Bosons with three-body repulsion on the kagome lattice at filling 1

Each site of the infinite kagome lattice (corner-sharing triangles) holds any number of bosons, n = b†b. A site has 4 neighbours.
H = −Σ_⟨ij⟩ K_ij + Σ u_i, with K_ij = b_i†b_j + h.c. and u = ½n(n − 1) + n(n − 1)(n − 2).
Bound e, the lowest energy per site at mean density ⟨n⟩ = 1.

Bounds and percentage ranges are rounded outwards (lower ends down, upper ends up). Gaps and other percentages come from the printed numbers.

Anderson's bound writes H as a sum of overlapping cluster Hamiltonians h, each at least its lowest level. A chemical potential handles the density: replacing u by v = u + 2.1n shifts e by 2.1. Each h conserves N = Σ n, so small N can be diagonalized (levels at or near the minimum are rounded down, to certified floors). For the tail of large N, h is bounded by a sum of one-site floors, since ±K_ij ≤ n_i + n_j.
A bond has h = −K₁₂ + ¼(v₁ + v₂). On |1, 1⟩, |2, 0⟩ (symmetrized) it is [1.05, −2; −2, 1.3]. For N = 0…4 the lowest levels are 0, −0.475, −0.829, −0.821, −0.257. For whole n the floor is 0.25n³ − 0.625n² − 0.1n ≥ 2n − 5.175 on each end, so h ≥ 2N − 10.35, which is at least −0.35 from N = 5 on. So e ≥ −2.1 + 2 × (−0.829) ≥ −3.758.

For the star of bonds around a site, let h be 0.58u + 1.19n at the centre, plus the mean of 0.42u + 1.42n − 2K over its 4 neighbours. For N = 0…8 the lowest levels are 0, −0.311, −0.563, −0.733, −0.818, −0.8189, −0.731, −0.546, −0.247, and none is below 0.187 from there to N = 11. For whole n the floor is 0.58n³ − 1.45n² + 0.06n ≥ 0.7n − 2.44 on the centre and 0.105n³ − 0.2625n² + 0.0125n ≥ 0.7n − 1.59 on each of 4 tips, so h ≥ 0.7N − 8.8, which is at least −0.4 from N = 12 on. The stars add up to H with u replaced by u + 2.61n, so e ≥ −2.61 − 0.8189 ≥ −3.429.

Trial states bound e from above. The best Gutzwiller product of one-site states that was found has probabilities P(0), P(1), … ≈ 0.289, 0.453, 0.228, 0.029, 0.001, <0.001, … with |⟨b⟩| = 0.97. From its unrounded amplitudes, on-site energy 0.5182 and hopping −3.7477 give e ≤ −3.229. Products of clusters of 2 sites, holding 1/4 of the bonds, give −3.239. Those of 3 sites, holding 1/2 of the bonds, give −3.255.

In the table, a cluster's bonds first have equal weights within a class, each with its share of its ends. Then each u, n and bond gets its own weight. The chemical potential is optimized for every entry. Sectors up to the listed N are certified one by one, on symmetric states, which hold the lowest level by Perron–Frobenius. A double star is a bond and every bond that touches it. A star's rim is the bonds among its tips. 'With all neighbours' adds every adjacent site, and all bonds among them. Gaps from the reweighted bounds to −3.255 are relative to T = 3.75, the size of the hopping energy in the cluster product.
clusters | sites | N ≤ | states in the largest sector | e ≥ (equal) | e ≥ (reweighted) | gap | seconds
bonds | 2 | 24 | 13 | −3.758 | −3.758 | 13% | 0.04
triangles | 3 | 8 | 10 | −3.568 | −3.568 | 8.3% | 0.02
stars | 5 | 13 | 194 | −3.431 | −3.429 | 4.6% | 0.1
stars with their rims | 5 | 13 | 386 | −3.446 | −3.429 | 4.6% | 0.3
double stars | 7 | 17 | 16597 | −3.390 | −3.383 | 3.4% | 4
bonds with all neighbours | 7 | 17 | 16597 | −3.406 | −3.383 | 3.4% | 4

Once averaged over the lattice's symmetries, a state has the same ⟨n⟩, ⟨u⟩ and ⟨K⟩ throughout each class, and reweighting exploits that. The optimum of the equally weighted double stars has these uncertified averages:
part | averages | its best share of the class's u or K
α: 2 sites of degree 4 | ⟨n⟩ = 1.00, ⟨u⟩ = 0.455 | 0.69
β: 1 site of degree 2 | ⟨n⟩ = 1.00, ⟨u⟩ = 0.432 | 0.11
γ: 4 sites of degree 1 | ⟨n⟩ = 1.00, ⟨u⟩ = 0.402 | 0.20
1 bond α–α | ⟨K⟩ = 1.88 | 0.27
2 bonds α–β | ⟨K⟩ = 1.91 | 0.24
4 bonds α–γ | ⟨K⟩ = 1.92 | 0.49
After reweighting, ⟨u⟩ = 0.441 on sites and ⟨K⟩ = 1.91 on bonds. Leaving the weights of n, of u or of the bonds unoptimized gives −3.383, −3.387 or −3.388. With all weights free, also making equivalent sites agree on every P(n) up to n = 4 gives −3.382. At the reweighted optimum (−3.383) the 7-site cluster has N = 7, and P(n) ≈ 0.275, 0.474, 0.229, 0.022, <0.001, … on a site of degree 4, against 0.285, 0.459, 0.228, 0.027, 0.001, <0.001, … in the cluster product. Thus −3.382 ≤ e ≤ −3.255, and the Gutzwiller bound is too high by 0.69% to 4.1% of T.

With the hopping scaled by s, using reweighted stars with their rims:
s | e ≥ | Gutzwiller e ≤ | its largest |⟨b⟩|
1/4 | −0.633 | −0.548 | 0.90
1/2 | −1.534 | −1.399 | 0.94
3/4 | −2.473 | −2.301 | 0.96
5/4 | −4.397 | −4.173 | 0.97
3/2 | −5.371 | −5.127 | 0.98
2 | −7.333 | −7.055 | 0.98
As e is concave in s, the true hopping energy at s = 1 is at least (−7.333 + 3.255)/1 = −4.078 and at most (−3.255 + 0.633)/0.75 = −3.496.